Completing the square for a sextic double well

(a) A particle on the line has H = −d²/dx² + V with V = x⁶/2 − 4x² − x (ħ²/2m = 1). E₀ is its lowest energy. Bound E₀ from below by factorizing H, and from above by a trial state.
(b) As in (a), with V = 4x⁶ − 4x² − x.
(c) As in (a), with V = 9x⁶ − 4x² − x.

Bounds are rounded outwards (lower ones down, upper ones up). Gaps, and the percentages by which bounds miss, come from the rounded numbers as printed.

(a) For real W(x), integrating ‖ψ′ + Wψ‖² by parts gives H = A†A + U, with A = d/dx + W and U = V + W′ − W². As A†A ≥ 0, E₀ ≥ inf U, and a number lies under U if the difference can be written with no negative term.

With W = ax³, U = (1/2 − a²)x⁶ + (3a − 4)x² − x, and inf U is largest near a = 0.447. For W = 2x³/5,
  W′ = 6x²/5 and W² = 4x⁶/25
  U = 17x⁶/50 − 14x²/5 − x
  U + 598/135 = 17x⁶/50 − 14x²/5 − x + 598/135 = (x − 4/3)²[(17/50)x²(x + 4/3)² + (272/225)(x + 4/3)² + 1499/5400] + (263/1800)(x − 8/9)² ≥ 0
so E₀ ≥ −598/135 > −4.43.

With W = bx³ + ax, U = (1/2 − b²)x⁶ − 2abx⁴ + (−a² + 3b − 4)x² − x + a, and inf U is largest near a = −0.673 and b = 0.707. For W = 2x³/3 − 2x/3,
  W′ = 2x² − 2/3 and W² = 4x⁶/9 − 8x⁴/9 + 4x²/9
  U = x⁶/18 + 8x⁴/9 − 22x²/9 − x − 2/3
  U + 6373/1875 = x⁶/18 + 8x⁴/9 − 22x²/9 − x + 5123/1875 = (x − 6/5)²[(1/18)x²(x + 6/5)² + (236/225)(x + 6/5)² + 7373/22500] + (1001/7500)(x − 4/5)² ≥ 0
so E₀ ≥ −6373/1875 > −3.40.

Upper bound. The mean energy of any trial state is at least E₀. Take ψ = φ = e^(−3(x − 1)²/2), so that ψ′/φ = 3 − 3x. Averaging over the normalized φ², x is Gaussian with mean 1 and variance 1/6, so ⟨x⟩ = 1, ⟨x²⟩ = 7/6 and ⟨x⁶⟩ = 347/72. Then
  kinetic = ⟨9x² − 18x + 9⟩ = 21/2 − 18 + 9 = 3/2
  potential = ⟨x⁶/2 − 4x² − x⟩ = 347/144 − 14/3 − 1 = −469/144
and E₀ ≤ 3/2 − 469/144 = −253/144 < −1.75.

So −3.40 ≤ E₀ ≤ −1.75, a gap of 46% of the zero-point energy (3.61). Numerically (uncertified) E₀ ≈ −2.040. On the same scale the lower bounds −4.43 and −3.40 miss it by 66% and 38%, and the upper by 8.0%. In the numerical state, and for the last W, ⟨A†A⟩ makes up 27% of E₀ + 6373/1875 and ⟨U + 6373/1875⟩ the other 73%.

(b) With W = ax³, U = (4 − a²)x⁶ + (3a − 4)x² − x, and inf U is largest near a = 2.00. For W = 2x³,
  W′ = 6x² and W² = 4x⁶
  U = 2x² − x
  U + 1/8 = 2x² − x + 1/8 = 2(x − 1/4)² ≥ 0
so E₀ ≥ −1/8 > −0.13.

With W = bx³ + ax, U = (4 − b²)x⁶ − 2abx⁴ + (−a² + 3b − 4)x² − x + a, and inf U is largest near a = 0.308 and b = 1.90. For W = 31x³/16 + x/4,
  W′ = 93x²/16 + 1/4 and W² = 961x⁶/256 + 31x⁴/32 + x²/16
  U = 63x⁶/256 − 31x⁴/32 + 7x²/4 − x + 1/4
  U − 109/1152 = (x − 1/3)²[(x − 4/3)²[(63/256)(x + 5/3)² + 661/6496] + (2025/25984)(x + 23/135)²] + 101x²/2304 ≥ 0
so E₀ ≥ 109/1152 > 0.09.

With W = kx³ + bx + a, U = (4 − k²)x⁶ − 2bkx⁴ − 2akx³ + (−b² + 3k − 4)x² − (2ab + 1)x + b − a², and inf U is largest near a = −0.207, b = 0.535 and k = 1.76. For W = 26x³/15 + 8x/15 − 7/30,
  W′ = 26x²/5 + 8/15 and W² = 676x⁶/225 + 416x⁴/225 − 182x³/225 + 64x²/225 − 56x/225 + 49/900
  U = 224x⁶/225 − 416x⁴/225 + 182x³/225 + 206x²/225 − 169x/225 + 431/900
  U − 5/16 = (x − 1/2)²[(224/225)(x² + x/2 − 3/4)² + (32/225)(x + 23/32)² + 1/480] + (1/75)(x + 3/4)² ≥ 0
so E₀ ≥ 5/16 > 0.31.

Upper bound. Take ψ = φ = e^(−x²), so that ψ′/φ = −2x. Averaging over the normalized φ², x is Gaussian with mean 0 and variance 1/4, so ⟨x⟩ = 0, ⟨x²⟩ = 1/4 and ⟨x⁶⟩ = 15/64. Then
  kinetic = ⟨4x²⟩ = 1
  potential = ⟨4x⁶ − 4x² − x⟩ = 15/16 − 1 = −1/16
and E₀ ≤ 1 − 1/16 = 15/16 < 0.94.

So 0.31 ≤ E₀ ≤ 0.94, a gap of 22% of the zero-point energy (2.85). Numerically (uncertified) E₀ ≈ 0.538. On the same scale the lower bounds −0.13, 0.09 and 0.31 miss it by 23%, 16% and 8.0%, and the upper by 14%. In the numerical state, and for the last W, ⟨A†A⟩ makes up 3% of E₀ − 5/16 and ⟨U − 5/16⟩ the other 97%.

(c) With W = ax³, U = (9 − a²)x⁶ + (3a − 4)x² − x, and inf U is largest near a = 3.00. For W = 3x³,
  W′ = 9x² and W² = 9x⁶
  U = 5x² − x
  U + 1/20 = 5x² − x + 1/20 = 5(x − 1/10)² ≥ 0
so E₀ ≥ −1/20 = −0.05.

With W = bx³ + ax, U = (9 − b²)x⁶ − 2abx⁴ + (−a² + 3b − 4)x² − x + a, and inf U is largest near a = 0.866 and b = 2.51. For W = 5x³/2 + 7x/8,
  W′ = 15x²/2 + 7/8 and W² = 25x⁶/4 + 35x⁴/8 + 49x²/64
  U = 11x⁶/4 − 35x⁴/8 + 175x²/64 − x + 7/8
  U − 11/15 = 11x⁶/4 − 35x⁴/8 + 175x²/64 − x + 17/120 = (x − 5/6)²[(x − 1/6)²[(11/4)(x + 1)² + 2105/5904] + (3/656)(x − 85/18)²] + (1/16)(x − 28/81)² + 1813/524880 ≥ 0
so E₀ ≥ 11/15 > 0.73.

Upper bound. Take ψ = φ = e^(−3x²/2), so that ψ′/φ = −3x. Averaging over the normalized φ², x is Gaussian with mean 0 and variance 1/6, so ⟨x⟩ = 0, ⟨x²⟩ = 1/6 and ⟨x⁶⟩ = 5/72. Then
  kinetic = ⟨9x²⟩ = 3/2
  potential = ⟨9x⁶ − 4x² − x⟩ = 5/8 − 2/3 = −1/24
and E₀ ≤ 3/2 − 1/24 = 35/24 < 1.46.

So 0.73 ≤ E₀ ≤ 1.46, a gap of 26% of the zero-point energy (2.82). Numerically (uncertified) E₀ ≈ 1.162. On the same scale the lower bounds −0.05 and 0.73 miss it by 43% and 15%, and the upper by 11%. In the numerical state, and for the last W, ⟨A†A⟩ makes up 11% of E₀ − 11/15 and ⟨U − 11/15⟩ the other 89%.